Two strictly correlated electrons in a harmonic dot

In the continuous plane, two electrons have the angle-averaged density ρ of oscillator orbitals of unit length. By radial nodes and angular momentum, the occupations are 1 in (0, 0) and 1 in (1, 0). Pairs at distance d repel with w = exp(−d/5)/d. V is the least mean repulsion of any plan, a joint distribution of the two positions with density ρ.

Bounds on the repulsion are rounded outwards (lower ones down, upper ones up). Gaps come from the printed numbers.

The distance is at most r₁ + r₂, with equality on opposite sides of the centre. Its mean is therefore at most ∫rρ ≈ 1·0.8862 + 1·1.551 ≈ 2.437, and as w is falling and convex, V ≥ w(∫rρ) ≥ 0.252. Convexity also makes it best to match small radii with large ones, since swapping partners brings two distances closer together whenever one pair has both larger radii. With N(r) the mean number within r, the optimal plan has N(r₁) = t and N(r₂) = 2 − t, for t uniform in (0, 1). The two radii meet at r = 1.15.

To bound its energy, cut t into K equal slices. Since w is convex, a pair's mean repulsion in a slice is at least w at its mean distance (Jensen), and at most the chord of w there, drawn across all distances that the positions' ranges allow (w at the least, if they are unbounded). For K = 5, with the chords from unrounded radii:
t | inner radius | outer radius | mean distance | repulsion ≥ | ≤
0 to 0.2 | 0 to 0.334 | 2.20 to ∞ | 0.21769 + 2.4984 | 0.2138 | 0.2924
0.2 to 0.4 | 0.334 to 0.505 | 1.91 to 2.20 | 0.4214 + 2.046 | 0.2474 | 0.2510
0.4 to 0.6 | 0.505 to 0.675 | 1.67 to 1.91 | 0.5886 + 1.788 | 0.2615 | 0.2646
0.6 to 0.8 | 0.675 to 0.878 | 1.43 to 1.67 | 0.7720 + 1.553 | 0.2701 | 0.2742
0.8 to 1 | 0.878 to 1.15 | 1.15 to 1.43 | 1.00784 + 1.29258 | 0.2743 | 0.2807

Averaging over the slices, with the last upper bound standing for V in gap/V:
K | V ≥ | V ≤ | gap/V | time
1 | 0.252 | 0.693 | 174% | <0.01 s
2 | 0.252 | 0.346 | 37% | <0.01 s
5 | 0.25342 | 0.27258 | 7.5% | 0.02 s
20 | 0.25373 | 0.25597 | 0.88% | 0.06 s
100 | 0.253781 | 0.254015 | 0.092% | 0.4 s
500 | 0.2537884 | 0.2538179 | 0.012% | 1 s

The dual certificate is the Kantorovich potential u, with u′(r) = w′(r + f), where f is the partner's radius, and u(∞) = 0. Then u(r₁) + u(r₂) − w(d) is greatest on the plan, where it equals 0.619, so V = ∫ρu − 0.619. Uncertified values:
r | N(r) | f | w(r + f) | u(r) | u(f)
0.071 | 0.010 | 3.00 | 0.176 | 0.614 | 0.181
0.16 | 0.050 | 2.63 | 0.205 | 0.604 | 0.220
0.29 | 0.155 | 2.29 | 0.231 | 0.588 | 0.262
0.42 | 0.297 | 2.045 | 0.248 | 0.569 | 0.297
0.55 | 0.454 | 1.84 | 0.259 | 0.549 | 0.329
0.67 | 0.595 | 1.68 | 0.266 | 0.530 | 0.356
0.82 | 0.748 | 1.495 | 0.272 | 0.504 | 0.387
1 | 0.896 | 1.2996 | 0.275 | 0.473 | 0.421
1.2 | 1.035 | 1.097 | 0.275 | 0.438 | 0.456
1.6 | 1.339 | 0.732 | 0.269 | 0.369 | 0.519
1.9 | 1.593 | 0.511 | 0.256 | 0.320 | 0.555
2.3 | 1.849 | 0.286 | 0.231 | 0.261 | 0.589